A Bose mixture of 4 + 5 particles with masses 1 and 2

In the 3D continuum (ħ = 1), 4 bosons A of mass 1 and 5 bosons B of mass 2 attract through −g/r, with g = 1 for AA, 1 for BB and 4 for AB. Bound the lowest energy E at zero total momentum.

Final and intermediate bounds are rounded outwards (lower ones down, upper ones up). Gaps come from the printed bounds.

1. Sharing the kinetic energy. Give like pairs k = (pᵢ − pⱼ)/2, and unlike ones, with i in A, k = xpᵢ − ypⱼ, where x + y = 1. Each k is conjugate to its pair's separation, so if the kinetic energy is Σ ak², H is a sum of hydrogen atoms, each at least −g²/(4a). Let S and S′ be each species' sum of p², and ±Q its total momentum. Then Σ k² is (4S − Q²)/4 over AA, (5S′ − Q²)/4 over BB, and 5x²S + 4y²S′ + 2xyQ² over AB. Matching the kinetic energy fixes the three a. The best x below comes from a scan.
x = 1/2: (23/81)(4S − Q²)/4 + (5/81)(5S′ − Q²)/4 + (14/81)(5S/4 + S′ + Q²/2) = S/2 + S′/4,
so E ≥ −(6·1²/(23/81) + 10·1²/(5/81) + 20·4²/(14/81))/4 = −81891/161 ≥ −508.7.
x = 2/3: (1/7)(4S − Q²)/4 + (1/7)(5S′ − Q²)/4 + (9/56)(20S/9 + 4S′/9 + 4Q²/9) = S/2 + S′/4,
so E ≥ −(6·1²/(1/7) + 10·1²/(1/7) + 20·4²/(9/56))/4 = −4732/9 ≥ −525.8.
x = 0.53: (53447/205209)(4S − Q²)/4 + (16301/205209)(5S′ − Q²)/4 + (35000/205209)(1.4045S + 0.8836S′ + 0.4982Q²) = S/2 + S′/4,
so E ≥ −(6·1²/(53447/205209) + 10·1²/(16301/205209) + 20·4²/(35000/205209))/4 ≥ −506.3.

2. Local energy. For ψ > 0, E is at least the least Hψ/ψ (Barta). Take a product of e^(−cr) over pairs, with c = μg and μ the reduced mass. Every 1/r cancels, each pair leaves −c²/(2μ), and each angle leaves −w cos θ, with w the product of the corner's two c over its mass. Maximize each triangle's three angles together. With unit vectors eᵢ along the opposite sides, taken round the triangle, Σ wᵢ cos θᵢ = w₁w₂w₃(Σ 1/wᵢ² − |Σ eᵢ/wᵢ|²)/2. Drop the square, unless one 1/w outweighs the other two: then the maximum is on a line, the two larger w less the smallest. Here c = 1/2 for AA, 1 for BB and 8/3 for AB, and the pairs leave −6·(1/4) − 10·(1/2) − 20·(16/3) = −679/6.
Four triangles AAA: w = 1/4, 1/4, 1/4 give at most 3·(1/4)/2 = 0.375
30 triangles AAB: w = 4/3, 4/3, 32/9 give at most ((32/9)·(4/3)/(4/3) + (32/9)·(4/3)/(4/3) + (4/3)·(4/3)/(32/9))/2 ≤ 3.806
40 triangles ABB: w = 64/9, 4/3, 4/3 give at most ((64/9)·(4/3)/(4/3) + (64/9)·(4/3)/(4/3) + (4/3)·(4/3)/(64/9))/2 ≤ 7.237
Ten triangles BBB: w = 1/2, 1/2, 1/2 give at most 3·(1/2)/2 = 0.75
So E ≥ −679/6 − 4·0.375 − 30·3.806 − 40·7.237 − 10·0.75 = −39437/75 ≥ −525.9.

3. Product states. Any state bounds E from above, by −V²/(4T) after the best dilation, where V is its attraction and T its kinetic energy less the centre of mass's. N particles of mass m add N(1/m − 1/14)⟨p²⟩/2 to T. Clouds from e^(−ar) and e^(−br) have ⟨1/r₁₂⟩ = ab(a² + 3ab + b²)/(a + b)³, which is 5a/8 at a = b. For e^(−ar²/2) and e^(−br²/2) it's 2√(ab/(π(a + b))). T is 13/7 of an A's ⟨p²⟩ plus 15/14 of a B's.
With A in e^(−4r) and B in e^(−5r), T = (13/7)·16 + (15/14)·25 = 113/2 and V = 6·5·4/8 + 10·5·5/8 + 80·4·5·(4² + 3·4·5 + 5²)/9³ ≥ 267.92. So E ≤ −267.92²/(4·(113/2)) ≤ −317.6.
With A in e^(−r²) and B in e^(−3r²/2), T = 1.5·((13/7)·2 + (15/14)·3) = 291/28 and V = (2/√π)(6·√1 + 10·√(3/2) + 80·√1.2) ≥ 119.47. So E ≤ −119.47²/(4·(291/28)) ≤ −343.3.

Result: −506.3 ≤ E ≤ −343.3. Relative to the trial state's total binding, 343.3, the gaps are 48.2% (shared kinetic energy at x = 1/2), 53.2% (shared kinetic energy at x = 2/3), 47.5% (shared kinetic energy at x = 0.53) and 53.2% (local energy). Alone, each species' energy is at least −N²(N − 1)mg²/16 (Hall–Post), or −3 − 25/2 in all, so mixing gains at least 327.8.

Second case. 4 bosons A of mass 1 and 5 bosons B of mass 2 attract through −g/r, with g = 1 for AA, 3 for BB and 1 for AB.

1. Sharing the kinetic energy.
x = 1/2: (23/81)(4S − Q²)/4 + (5/81)(5S′ − Q²)/4 + (14/81)(5S/4 + S′ + Q²/2) = S/2 + S′/4,
so E ≥ −(6·1²/(23/81) + 10·3²/(5/81) + 20·1²/(14/81))/4 ≥ −398.8.
x = 2/3: (1/7)(4S − Q²)/4 + (1/7)(5S′ − Q²)/4 + (9/56)(20S/9 + 4S′/9 + 4Q²/9) = S/2 + S′/4,
so E ≥ −(6·1²/(1/7) + 10·3²/(1/7) + 20·1²/(9/56))/4 = −1792/9 ≥ −199.2.
x = 0.73: (18607/223729)(4S − Q²)/4 + (36581/223729)(5S′ − Q²)/4 + (35000/223729)(2.6645S + 0.2916S′ + 0.3942Q²) = S/2 + S′/4,
so E ≥ −(6·1²/(18607/223729) + 10·3²/(36581/223729) + 20·1²/(35000/223729))/4 ≥ −187.7.

2. Local energy. Here c = 1/2 for AA, 3 for BB and 2/3 for AB, and the pairs leave −6·(1/4) − 10·(9/2) − 20·(1/3) = −319/6.
Four triangles AAA: w = 1/4, 1/4, 1/4 give at most 3·(1/4)/2 = 0.375
30 triangles AAB: w = 1/3, 1/3, 2/9 give at most ((1/3)·(1/3)/(2/9) + (1/3)·(2/9)/(1/3) + (1/3)·(2/9)/(1/3))/2 ≤ 0.4723
40 triangles ABB: w = 4/9, 1, 1 give at most 1 + 1 − 4/9 ≤ 1.556
Ten triangles BBB: w = 9/2, 9/2, 9/2 give at most 3·(9/2)/2 = 6.75
So E ≥ −319/6 − 4·0.375 − 30·0.4723 − 40·1.556 − 10·6.75 ≥ −198.6.

3. Product states. T is 13/7 of an A's ⟨p²⟩ plus 15/14 of a B's.
With A in e^(−5r) and B in e^(−11r), T = (13/7)·25 + (15/14)·121 = 2465/14 and V = 6·5·5/8 + 30·5·11/8 + 20·5·11·(5² + 3·5·11 + 11²)/16³ ≥ 308.52. So E ≤ −308.52²/(4·(2465/14)) ≤ −135.1.
With A in e^(−r²) and B in e^(−9r²/2), T = 1.5·((13/7)·2 + (15/14)·9) = 561/28 and V = (2/√π)(6·√1 + 30·√(9/2) + 20·√(18/11)) ≥ 107.44. So E ≤ −107.44²/(4·(561/28)) ≤ −144.0.

Result: −187.7 ≤ E ≤ −144.0. Relative to the trial state's total binding, 144.0, the gaps are 177% (shared kinetic energy at x = 1/2), 38.3% (shared kinetic energy at x = 2/3), 30.3% (shared kinetic energy at x = 0.73) and 37.9% (local energy). Alone, each species' energy is at least −N²(N − 1)mg²/16 (Hall–Post), or −3 − 225/2 in all, so mixing gains at least 28.5.

Third case. 4 bosons A of mass 1 and 5 bosons B of mass 2 attract through −g/r, with g = 2 for AA, 3 for BB and 4 for AB.

1. Sharing the kinetic energy.
x = 1/2: (23/81)(4S − Q²)/4 + (5/81)(5S′ − Q²)/4 + (14/81)(5S/4 + S′ + Q²/2) = S/2 + S′/4,
so E ≥ −(6·2²/(23/81) + 10·3²/(5/81) + 20·4²/(14/81))/4 ≥ −848.5.
x = 2/3: (1/7)(4S − Q²)/4 + (1/7)(5S′ − Q²)/4 + (9/56)(20S/9 + 4S′/9 + 4Q²/9) = S/2 + S′/4,
so E ≥ −(6·2²/(1/7) + 10·3²/(1/7) + 20·4²/(9/56))/4 = −12551/18 ≥ −697.3.

2. Local energy. Here c = 1 for AA, 3 for BB and 8/3 for AB, and the pairs leave −6 − 10·(9/2) − 20·(16/3) = −473/3.
Four triangles AAA: w = 1, 1, 1 give at most 3·1/2 = 1.5
30 triangles AAB: w = 8/3, 8/3, 32/9 give at most ((32/9)·(8/3)/(8/3) + (32/9)·(8/3)/(8/3) + (8/3)·(8/3)/(32/9))/2 ≤ 4.556
40 triangles ABB: w = 64/9, 4, 4 give at most ((64/9)·4/4 + (64/9)·4/4 + 4·4/(64/9))/2 ≤ 8.237
Ten triangles BBB: w = 9/2, 9/2, 9/2 give at most 3·(9/2)/2 = 6.75
So E ≥ −473/3 − 4·1.5 − 30·4.556 − 40·8.237 − 10·6.75 ≥ −697.4.

3. Product states. T is 13/7 of an A's ⟨p²⟩ plus 15/14 of a B's.
With A in e^(−5r) and B in e^(−7r), T = (13/7)·25 + (15/14)·49 = 1385/14 and V = 12·5·5/8 + 30·5·7/8 + 80·5·7·(5² + 3·5·7 + 7²)/12³ ≥ 458.79. So E ≤ −458.79²/(4·(1385/14)) ≤ −531.9.
With A in e^(−5r²/2) and B in e^(−9r²/2), T = 1.5·((13/7)·5 + (15/14)·9) = 795/28 and V = (2/√π)(12·√(5/2) + 30·√(9/2) + 80·√(45/14)) ≥ 255.05. So E ≤ −255.05²/(4·(795/28)) ≤ −572.7.

Result: −697.3 ≤ E ≤ −572.7. Relative to the trial state's total binding, 572.7, the gaps are 48.2% (shared kinetic energy at x = 1/2), 21.8% (shared kinetic energy at x = 2/3) and 21.8% (local energy). Alone, each species' energy is at least −N²(N − 1)mg²/16 (Hall–Post), or −12 − 225/2 in all, so mixing gains at least 448.2.